Deep tunnelling of CF₃ in trifluoroacetamide

The CF₃ group of trifluoroacetamide (SMILES NC(=O)C(F)(F)F) turns about its C–C bond. In cm⁻¹, on 2π-periodic functions,

H = −0.565 d²/dφ² + V, V = 209(1 − cos 3φ)/2 − 48(1 − cos 6φ)/2.

V was fitted to MP2/def2-TZVP energies along a relaxed scan, and F = 0.565 comes from the reduced moment of inertia; the rounded numbers define H.

The ground state, of energy E₀, has period 2π/3. The lowest level whose state gains a phase exp(2πi/3) over that angle lies higher by δ. Bound δ without subtracting two energies. All claims are about this model, not about experiment.

Bounds on E₀, δ and the integrals M and R are rounded outwards (lower ones down, upper ones up), but the tabulated q± and ψ± to the nearest. Ratios, percentages and bounds on δ come from the printed numbers.

Put θ = 3φ, let ψ be the ground state, and write M = ∫ψ² dθ and R = ∫ψ⁻² dθ over one period. Write the other state as fψ, with f(θ + 2π) = exp(2πi/3)f(θ). Then δ = min 5.085∫ψ²|f′|²/∫ψ²|f|². Over any period f changes by √3|f|, so by Cauchy–Schwarz 3|f|² ≤ R∫ψ²|f′|², and δ ≥ 15.255/(MR). Since 4·48 < 209, V rises all the way from θ = 0 to π, and ψ falls. Now try f = 1 + (exp(2πi/3) − 1)t, with t(θ) = R⁻¹∫₀^θ ψ⁻². It has |f|² = 1 − 3t(1 − t), and ψ²t ≤ θ/R up to π, so ∫ψ²|f|² ≥ M − 3π²/R and δ ≤ 15.255/(MR − 3π²).

A rough E₀ is enough. With c = cos θ, exp(1.4c) has local energy 46.5334 − 97.381c + 57.9666c² ≥ 5.63, which is Barta's lower bound. The state cos^6(θ/2) has ⟨c⟩ = 6/7 and energy 5.085·6²/44 + 209/14 − 48·13/(7·8) ≈ 4.160 + 14.929 − 11.143. So 5.63 ≤ E₀ ≤ 7.95.

Start at the barrier top with ψ = 1, ψ′ = 0, and follow ψ″ = qψ, q = (V − E₀)/5.085, into the well. By Sturm's comparison a larger q makes ψ larger. On 4 steps of 45°, use q₊ = (max V − 5.63)/5.085 or q₋ = (min V − 7.95)/5.085, with values of ψ± at each step's end:

θ | V | q₋ | q₊ | ψ₋ | ψ₊
180° to 135° | 209.0 to 154.4 | 28.80 | 39.99 | 33.8 | 71.8
135° to 90° | 154.4 to 56.5 | 9.548 | 29.26 | 523 | 5450
90° to 45° | 56.5 to 6.6 | −0.2640 | 10.00 | 1720 | 88400
45° to 0° | 6.6 to 0.0 | −1.563 | 0.1922 | held | 318000

The first entries are cosh(5.366π/4) and cosh(6.324π/4). ψ₋ is held constant from the step on which it would turn down, since the true ψ keeps rising. Integrating exactly, M ≤ 2∫ψ₊² ≤ 7.31×10¹⁰ and R ≤ 2∫ψ₋⁻² ≤ 0.373, which already proves δ ≥ 5.59×10⁻¹⁰ cm⁻¹. The table refines the steps, and its starred rows use 7.8432 ≤ E₀ ≤ 7.8436, from 11 plane waves and a Schur complement.

steps | M | R | δ | upper/lower | time
4 | [6960000, 7.31×10¹⁰] | [0.316, 0.373] | [5.59×10⁻¹⁰, 6.94×10⁻⁶] | 12000 | 1 ms
20 | [3.32×10⁸, 2.78×10⁹] | [0.3166, 0.3212] | [1.70×10⁻⁸, 1.46×10⁻⁷] | 8.6 | 2 ms
100 | [6.72×10⁸, 1.40×10⁹] | [0.3170, 0.3194] | [3.41×10⁻⁸, 7.17×10⁻⁸] | 2.1 | 8 ms
500 | [7.73×10⁸, 1.22×10⁹] | [0.3172, 0.3192] | [3.91×10⁻⁸, 6.23×10⁻⁸] | 1.59 | 30 ms
2500 | [7.95×10⁸, 1.19×10⁹] | [0.3172, 0.3192] | [4.01×10⁻⁸, 6.05×10⁻⁸] | 1.51 | 200 ms
2500* | [8.09×10⁸, 8.22×10⁸] | [0.318998, 0.319015] | [5.817×10⁻⁸, 5.912×10⁻⁸] | 1.016 | 200 ms
20000* | [8.146×10⁸, 8.162×10⁸] | [0.3190052, 0.3190077] | [5.858×10⁻⁸, 5.871×10⁻⁸] | 1.0022 | 1.3 s

At 2500 steps the rough E₀ accounts for 96% of ln(upper/lower). In the end E₀ is known to 0.0004 cm⁻¹ and δ to 1.3×10⁻¹⁰, or 0.22% of itself; subtraction would need both levels to 11 digits (uncertified, it gives 5.8647×10⁻⁸). Half a tunnelling period of the CF₃ group in trifluoroacetamide is about 0.00028 s. Mathieu's deep-well formula 30.51·√(2/π)·s^(3/4)·exp(−4√s), with s = 209/5.085 ≈ 41.1013 and the term −48(1 − cos 6φ)/2 ignored, gives 2.88×10⁻⁹, or 0.0492 times the lower bound.

Gaps and ratios use the printed bounds unless stated. Intermediate decimals and uncertified values are each rounded from full precision. The final bounds are the row with 20000 steps, and the worked staircase is the first row.